E⊗e Jahn–Teller model with spin–orbit splitting and split frequencies: which of two sectors lies lower

A doublet (σz = ±1, σ₊ = σ₋† = |↑⟩⟨↓|) couples to the two circular components a and b of an untruncated vibration. In units of a's quantum,
H = a†a + 1.5b†b + σz + 0.4(aσ₊ + a†σ₋) + 0.4(b†σ₊ + bσ₋).
E₁ is the lowest energy among the states that H connects to |0,0,↓⟩ (no quanta in a, none in b), and E₂ the same for |0,1,↓⟩. Enclose E₂ − E₁.

Bounds are rounded outwards (lower ones down, upper ones up), and pivots are rounded down. Gaps come from the printed numbers.

First sector. aσ₊ annihilates |0,0,↓⟩, and b†σ₊ and a†σ₋ alternately generate |0,0,↓⟩, |0,1,↑⟩, |1,1,↓⟩, |1,2,↑⟩, |2,2,↓⟩, …. In this chain d(n) = ⟨n|H|n⟩ and β(n) = ⟨n−1|H|n⟩², counting sites from 0.
|j,j,↓⟩: d(2j) = j + 1.5j − 1 = 2.5j − 1, β(2j) = 0.16j.
|j,j+1,↑⟩: d(2j+1) = j + 1.5(j+1) + 1 = 2.5j + 2.5, β(2j+1) = 0.16(j+1).
Thus d = −1, 2.5, 1.5, 5, 4, 7.5, 6.5, 10, … and β = 0, 0.16, 0.16, 0.32, 0.32, 0.48, 0.48, 0.64, ….

Second sector. aσ₊ annihilates |0,1,↓⟩, and b†σ₊ and a†σ₋ alternately generate |0,1,↓⟩, |0,2,↑⟩, |1,2,↓⟩, |1,3,↑⟩, |2,3,↓⟩, ….
|j,j+1,↓⟩: d(2j) = j + 1.5(j+1) − 1 = 2.5j + 0.5, β(2j) = 0.16j.
|j,j+2,↑⟩: d(2j+1) = j + 1.5(j+2) + 1 = 2.5j + 4, β(2j+1) = 0.16(j+2).
Thus d = 0.5, 4, 3, 6.5, 5.5, 9, 8, 11.5, … and β = 0, 0.32, 0.16, 0.48, 0.32, 0.64, 0.48, 0.8, ….

In the first sector, ψ = (10, −1) has Σψ² = 101 and Σdψ² = −100 + 2.5 = −97.5, and the links subtract 2(10√0.16) ≥ 8, so ⟨H⟩ ≤ (−97.5 − 8)/101 ≤ −1.044. For any weight q > 0, a link can lower the energy by at most qψ(n)² + (β/q)ψ(n−1)², by a completed square. So H ≥ diag R, with R(n) = d(n) − q(n) − β(n+1)/q(n+1) and q(0) = 0. In the second sector, q(2j) = 2j and q(2j+1) = 2(j+2) give
R(2j) = 2.5j + 0.5 − 2j − 0.08 = 0.5j + 0.42,
R(2j+1) = 2.5j + 4 − 2(j+2) − 0.08 = 0.5j − 0.08.
Beyond site 3, R(n) ≥ R(5) = 0.92 ≥ x = 0.408, so there the pivots of H − x, eliminated inwards by p(n) = d(n) − x − β(n+1)/p(n+1), are at least q(n). From q(4) = 4, rounding down:
p(3): 6.092 − 0.32/4 → 6.012
p(2): 2.592 − 0.48/6.012 → 2.512
p(1): 3.592 − 0.16/2.512 → 3.528
p(0): 0.092 − 0.32/3.528 → 0.001
All are positive, so E₂ ≥ 0.408 > −1.044 ≥ E₁.

Conversely, for E₂, ψ = (50, −8, 1) has Σψ² = 2565 and Σdψ² = 1250 + 256 + 3 = 1509, and the links subtract 2(400√0.32 + 8√0.16) ≥ 458.9, so ⟨H⟩ ≤ (1509 − 458.9)/2565 ≤ 0.41. For E₁, q(2j) = 2j and q(2j+1) = 2(j+1) give
R(2j) = 2.5j − 1 − 2j − 0.08 = 0.5j − 1.08,
R(2j+1) = 2.5j + 2.5 − 2(j+1) − 0.08 = 0.5j + 0.42.
Beyond site 3, R(n) ≥ R(4) = −0.08 ≥ x = −1.047, and from q(4) = 4:
p(3): 6.047 − 0.32/4 → 5.967
p(2): 2.547 − 0.32/5.967 → 2.493
p(1): 3.547 − 0.16/2.493 → 3.482
p(0): 0.047 − 0.16/3.482 → 0.001
Hence 1.452 ≤ E₂ − E₁ ≤ 0.41 + 1.047 = 1.457.

With more digits, and the two gaps' sum relative to the splitting of about 1.46:
last site kept | E₁ | E₂ | both gaps/splitting | decided | time
1 | [−1.0462, −1.0451] | [0.4088, 0.4109] | 0.0022 | yes | 6 ms
2 | [−1.045963, −1.045936] | [0.409271, 0.409321] | 5.3e-5 | yes | 5 ms
3 | [−1.04595382, −1.04595357] | [0.40927147, 0.40927215] | 6.4e-7 | yes | 5 ms
So 1.45522504 ≤ E₂ − E₁ ≤ 1.45522597 from the last row, against 1.5 without the coupling. The last row's upper states have ⟨a†a⟩ ≈ 3.38e-4, ⟨b†b⟩ ≈ 0.0134 and ⟨σz⟩ ≈ −0.974, against ⟨a†a⟩ ≈ 6.44e-4, ⟨b†b⟩ ≈ 1.03 and ⟨σz⟩ ≈ −0.950 (uncertified).

With the couplings scaled by λ:
λ | E₂ − E₁
0.25 | [1.49, 1.50]
0.5 | [1.48, 1.49]
0.75 | [1.47, 1.48]
1 | [1.45, 1.46]
1.25 | [1.43, 1.44]
1.5 | [1.40, 1.41]
2 | [1.33, 1.34]